Linear HeHHe⁴⁺ along a magnetic field of 1.2e9 T

Nuclei of charges 2, 1 and 2 are fixed on the z axis at −0.2, 0 and 0.2, at distances r₁, r₂ and r₃ from the electron. In atomic units the nonrelativistic electron has H = ½(p + A)² − 2500 − 2/r₁ − 1/r₂ − 2/r₃, with A = 2500(−y, x, 0), so B = 5000, and the lowest Landau level is at 0. In the 3D continuum, enclose E, the lowest level with L_z = 0.

Bounds, including those on constants and percentages, are rounded outwards (lower ones down, upper ones up), as are the least and greatest depths. Gaps and percentages come from the printed numbers.

A share 0.097 of p²/2 holds the united charge's level n = 1 at −12.5/0.097, and lowers the Landau level by 2500(1 − √0.903) ≈ 124.3, so E ≥ −254.

The Landau level n costs 5000n. Let Vₙ(z) be the attraction's element between levels 0 and n. A unit charge at the origin has V₀ = 50·g, with ζ = 50·|z| and g = √π exp(ζ²) erfc ζ. That peaks at √(2500π) ≤ 88.7, where (Vₙ/V₀)² = 1/4, 9/64 and 25/256 for n = 1, 2, 3, and falls as 1/|z| − 0.0002/|z|³. On n ≥ 1, a computed matrix norm gives 1/r ≤ 1.61n√B, so the attraction uses at most 5·1.61/√5000 ≤ 0.12 of those levels' cost. Completing the square on them puts E between the lowest levels of the 1D wells V₀ (of all the nuclei) and
  W = V₀ + Y/0.88,  Y = Σ Vₙχₙ over all n ≥ 1.
Freezing z gives χₙ = Vₙ/(5000n), and Schur's test allows the smoothed χₙ = (5000n + ½p_z²)⁻¹Vₙ. The table's Y is summed from unrounded Vₙ.
z | axial attraction | V₀ | V₁ | V₂ | frozen Y | smoothed Y
0 | ∞ | 109 | 44.4 | 33 | 0.69 | 0.35
0.1 | 36.7 | 36.1 | 0.552 | 0.028 | 6.1e-5 | 7.0e-5
0.2 | ∞ | 187 | 88.7 | 66 | 2.8 | 1.4
0.205 | 410 | 146 | 51.8 | 32 | 0.71 | 0.58
0.21 | 210 | 119 | 31.9 | 17 | 0.24 | 0.26
0.22 | 109 | 85.1 | 13.7 | 5.0 | 0.041 | 0.057
0.24 | 58.7 | 54.0 | 3.72 | 0.72 | 0.0028 | 0.0045
0.3 | 27.3 | 26.9 | 0.369 | 0.018 | 2.7e-5 | 3.1e-5
0.6 | 9.17 | 9.16 | 0.00791 | 2.5e-5 | 1.3e-8 | 1.3e-8

The nodes of u″ = −q²u, q² = 2(depth + ε), count the levels below ε. Take ε = −67.8 with the frozen W's greatest depth in each step, and ε = −40 with V₀'s least. Start from u′(0) = 0, by symmetry, and carry q and u′/u unrounded.
z | greatest | q | final u′/u | least | q | final u′/u
0 to 0.02 | 110 | 9.19 | −1.71 | 57.9 | 5.98 | −0.719
0.02 to 0.05 | 58.1 | 4.40i | −1.19 | 39.8 | 0.632i | −0.723
0.05 to 0.13 | 41.3 | 7.28i | 2.87 | 35.5 | 3.00i | −0.0176
0.13 to 0.16 | 57.1 | 4.63i | 3.24 | 41.1 | 1.48 | −0.0836
0.16 to 0.18 | 86.8 | 6.16 | 2.32 | 56.9 | 5.81 | −0.764
0.18 to 0.195 | 148 | 12.7 | −0.111 | 86.5 | 9.64 | −2.19
0.195 to 0.204 | 191 | 15.7 | −2.35 | 146 | 14.6 | −4.20
0.204 to 0.22 | 155 | 13.2 | −5.38 | 85 | 9.49 | −6.06
0.22 to 0.23 | 85.3 | 5.92 | −6.06 | 65.9 | 7.20 | −7.00
0.23 to 0.27 | 66.2 | 1.79i | −7.83 | 35.4 | 3.03i | −9.20
Beyond 0.27 the depths 35.6 and 0 add a node if u′/u < −8.02 and −8.94. With 0 and 1 nodes in z > 0, −67.8 ≤ E ≤ −40.

With fine steps, and χ₁ to χ_N smoothed and used in the trial f(z)(|0⟩ + Σχₙ|n⟩):
N | lower | upper | gap/binding | seconds
0 | −52.02 | −51.90 | 0.23% | 0.7
1 | −52.001 | −51.957 | 0.085% | 0.7
3 | −51.996 | −51.971 | 0.048% | 0.7
10 | −51.994 | −51.976 | 0.035% | 0.7
40 | −51.993 | −51.977 | 0.031% | 0.7
Relative gaps use the electron's binding energy at the best upper bound, 51.977, or about 1410 eV. The adiabatic approximation, which keeps V₀ alone, has its level between −51.910 and −51.906. So the fine steps account for a gap of at most 0.0077%, and that approximation misses between 0.12% and 0.17% of the binding. The binding energy is overstated 4.9 times by the shared kinetic energy.

The adiabatic state has ⟨V₀⟩ ≈ 59.2 and √⟨z²⟩ ≈ 0.181 (uncertified), and rms distance from the axis √(2/5000) ≈ 0.0200.

At spacing R the nuclei repel with 6/R:
R | E from | to | total from | to
0.05 | −94.00 | −93.95 | 26.00 | 26.05
0.1 | −72.94 | −72.91 | −12.94 | −12.91
0.15 | −60.15 | −60.12 | −20.15 | −20.12
0.2 | −52.00 | −51.97 | −22.00 | −21.97
0.3 | −42.95 | −42.93 | −22.95 | −22.93
0.4 | −38.88 | −38.86 | −23.88 | −23.86
0.8 | −35.21 | −35.18 | −27.71 | −27.68
These points don't bracket a minimum. A lone He⁺ with L_z = 0 has its lowest level between −32.67 and −32.65, below every total here.